Weighted clusters for the SU(3) Heisenberg model on a bond-depleted body-centred cubic lattice, J = (0.2, 1, 1)

SU(3) spins, each with three colours, sit on an infinite body-centred cubic lattice with 2/5 of its bonds removed. Its 3D cell has five sites (A1 to A4, B), and A2(1,0,0) is A2 shifted by (1,0,0) cells. Each cell's twelve bonds form three symmetry classes:
class 1, J₁ = 0.2: A1–A2, A1–A3, A2–A4, A3–A4 (making squares)
class 2, J₂ = 1: A1–A2(1,0,0), A1–A3(1,0,0), A2–A4(−1,0,0), A3–A4(−1,0,0) (making squares)
class 3, J₃ = 1: A1–B(1,0,−1), A2–B, A3–B(−1,1,−1), A4–B(1,1,0) (making four-arm stars)
H = Σ J Pᵢⱼ counts each bond once. Pᵢⱼ swaps two sites' colours. Bound the ground-state energy per site, e.

Bounds are rounded outwards (lower ones down, upper ones up). Unless stated otherwise, gaps and percentages come from the printed numbers.

Let p₁, p₂, p₃ be the means of ⟨P⟩ over each class. Then e = 0.16 p₁ + 0.8 p₂ + 0.8 p₃. The contents of Young diagrams with at most three rows show 4p₃ ≥ −2 on a four-arm star (B, A2, A1(−1,0,1), A4(−1,−1,0), A3(1,−1,1)), 2p₁ + 2p₂ + p₃ ≥ −2 on a five-arm star (A1, A2, A3, A2(1,0,0), A3(1,0,0), B(1,0,−1)) and 4p₂ ≥ −2 on a square (A1, A4, A2(1,0,0), A3(1,0,0)). Multiplying by 0.18, 0.08 and 0.16 and summing gives e ≥ −0.8400.

Any state bounds e from above. These repeat a unit along the given cell vectors, perhaps with commuting or disjoint gates on top, so that interval arithmetic can evaluate them on the infinite lattice.
optimized unit | repeated by | e ≤
five unentangled spins | (1,0,0) (0,1,0) (0,0,1) | 10⁻⁶
one 10-site cluster | (1,0,2) (1,0,0) (0,1,0) | −0.4452
one 10-site cluster joined by two 3-site gates | (1,0,2) (1,0,0) (0,1,0) | −0.5415

For Anderson's cluster bound, spread one cell's total couplings, 0.8 for p₁, 4 for p₂ and 4 for p₃, over the matching terms in a cluster, to make an operator W. Averaged over its symmetry copies, ⟨W⟩ = 5e in the ground state, so e ≥ λ/5 for its lowest eigenvalue λ. The weights can be tuned, and other terms added with weights that cancel over equivalent places, since neither changes that average. These are five of 38 clusters tried with tuned weights, each the best trade-off of bound and simplicity in its size range, except IV, picked as a weaker contrast:
I, a class-3 bond with four of its seven neighbours: A1, B(1,0,−1), A2(1,0,0), A2, A2(1,0,−1), A3(1,0,0)
II, a class-3 bond with five of its seven neighbours and one further site: A1, B(1,0,−1), A2(1,0,0), A2, A2(1,0,−1), A3(1,0,0), A3(2,−1,0), A4
III, a class-3 bond with six of its seven neighbours and one further site: A1, B(1,0,−1), A2(1,0,0), A2, A2(1,0,−1), A3(1,0,0), A3(2,−1,0), A4(0,−1,−1), A4
IV, A1 with its five neighbours and three further sites: A1, A2, A2(1,0,0), A3, A3(1,0,0), A4, B(1,0,−1), A1(−1,0,0), A2(1,0,−1)
V, a class-3 bond with its seven neighbours and two further sites: A1, B(1,0,−1), A2(1,0,0), A2, A2(1,0,−1), A3(1,0,0), A4, A3, A3(2,−1,0), A4(0,−1,−1), A1(−1,0,0)

The table has certified lower bounds on e, with the number of free weights in brackets. The gap is from a row's best bound to the best trial state's energy, relative to 1.1282, that state's depth below the infinite-temperature energy 44/75.
cluster | sites | bonds by class | equal weights | tuned weights | added pair terms | added three-site terms | gap | seconds
I | 6 | 1+2+2 | −1.1330 | −1.0084 (2) | none free | none free | 41% | 0.1
II | 8 | 2+4+3 | −0.9847 | −0.8943 (6) | −0.8943 (8) | −0.8858 (12) | 31% | 0.3
III | 9 | 2+4+4 | −0.8558 | −0.8101 (7) | −0.7986 (12) | −0.7918 (22) | 22% | 0.7
IV | 9 | 4+6+2 | −1.2208 | −0.9582 (9) | −0.9555 (16) | −0.9513 (38) | 36% | 1
V | 11 | 4+6+4 | −0.8743 | −0.7848 (11) | −0.7651 (23) | not run | 20% | 8
On V, tuned weights close 27% of the gap from −0.8743 and added pair terms 5.9%. The 8 sites of II beat the 9 of IV by 0.0655.

Number the sites of V from 1 to 11. Each row's terms share its weight evenly.
for | terms | equal weight | mean in a ground state of that W | tuned weight
p₁ | 1–4 | 0.2 | 0.214 | 0.329
p₁ | 1–8 | 0.2 | 0.214 | 0.327
p₁ | 4–7 | 0.2 | 0.215 | 0.072
p₁ | 7–8 | 0.2 | 0.215 | 0.072
p₂ | 1–3 | 2/3 | −0.389 | 1.297
p₂ | 1–6 | 2/3 | −0.389 | 1.296
p₂ | 3–7 | 2/3 | −0.578 | 0.543
p₂ | 4–11 | 2/3 | −0.965 | 0.161
p₂ | 6–7 | 2/3 | −0.578 | 0.543
p₂ | 8–11 | 2/3 | −0.965 | 0.16
p₃ | 1–2 | 1 | −0.143 | 1.788
p₃ | 2–5 | 1 | −0.620 | 0.737
p₃ | 2–9 | 1 | −0.319 | 0.737
p₃ | 2–10 | 1 | −0.886 | 0.738
Equal weights let p₃ be −0.886 on 2–10 but −0.143 on the equivalent 1–2. Tuning gives these two terms the weights 0.74 and 1.8, and both means become −0.467 in a mixture of the tuned W's lowest states. For the Young diagrams [4,4,3], [5,3,3], [5,4,2], [6,3,2], [7,2,2], W's lowest levels are −3.9242, −3.9241, −3.9148, −3.8327, −3.7560, and no other sector goes below the least of them. With these rounded weights, interval Cholesky factorization proves W ≥ −3.9242, so e ≥ −0.7849. The table's −0.7848 comes from a separate certificate, with the weights tuned to seven decimals.

That optimum still tells apart operators that the lattice makes equivalent. Added terms equalize the sets (a), (b) and (c) in turn, each the best of up to four tried, using six of the twelve further free weights.
set | added terms | mean just before its turn | weight
(a) | P on 1–11 | 0.420 | 0.02
(a) | P on 3–4 | −0.240 | −0.01
(a) | P on 6–8 | −0.240 | −0.01
(b) | P on 1–5 | 0.453 | 0.068
(b) | P on 1–9 | 0.452 | 0.068
(b) | P on 5–10 | −0.0004 | −0.068
(b) | P on 9–10 | 0.001 | −0.068
(c) | P on 1–10 | 0.318 | 0.068
(c) | P on 5–9 | −0.571 | −0.068
The 14 earlier weights are now 0.344, 0.344, 0.056, 0.056, 1.292, 1.293, 0.616, 0.092, 0.616, 0.091, 1.599, 0.801, 0.8, 0.8. With this rounding, W ≥ −3.8455, so e ≥ −0.7691, a gain of 0.0158. With unrounded weights, the three steps bring 35%, 29% and 36% of the gain. The table's −0.7651 comes from a separate certificate, with all 23 free weights tuned to seven decimals.

The best lower bound is the table's entry for V with added pair terms, whose certificate isn't printed. So −0.7651 ≤ e ≤ −0.5415, which is 0.5415 to 0.7651 below the unentangled state's 0. Diagonalizing 10 sites with periods (2,0,0) (1,0,1) (0,1,0) gives an uncertified −0.7419.
uncertified mean | optimum of cluster V | best trial state | difference × coefficient in e
p₁ | −0.1559 | 0.4035 | 0.0895
p₂ | −0.4584 | −0.4363 | 0.0177
p₃ | −0.4667 | −0.3213 | 0.1163
The last column adds up to 0.2235, which differs from cluster V's gap of 0.2236 owing to rounding.

Retuning cluster III, without added terms, at other values of J₁ gives these bounds, beside its uncertified means:
J₁ | e ≥ | p₁ | p₂ | p₃
−0.4 | −0.9882 | 0.84 | −0.44 | −0.46
−0.2 | −0.8599 | 0.75 | −0.46 | −0.47
0 | −0.7567 | 0.34 | −0.48 | −0.47
0.4 | −0.8736 | −0.42 | −0.47 | −0.46
0.6 | −0.9464 | −0.49 | −0.44 | −0.45
1 | −1.1071 | −0.51 | −0.43 | −0.44
Used as a trial state at another J₁, the original ground state has energy e + (0.8 p₁)(J₁ − 0.2), which can't be below that row's bound. Since e ≤ −0.5415, J₁ = 1 gives p₁ ≥ (−1.1071 + 0.5415)/0.64 ≥ −0.884 and J₁ = −0.4 gives p₁ ≤ (−0.9882 + 0.5415)/(−0.48) ≤ 0.931.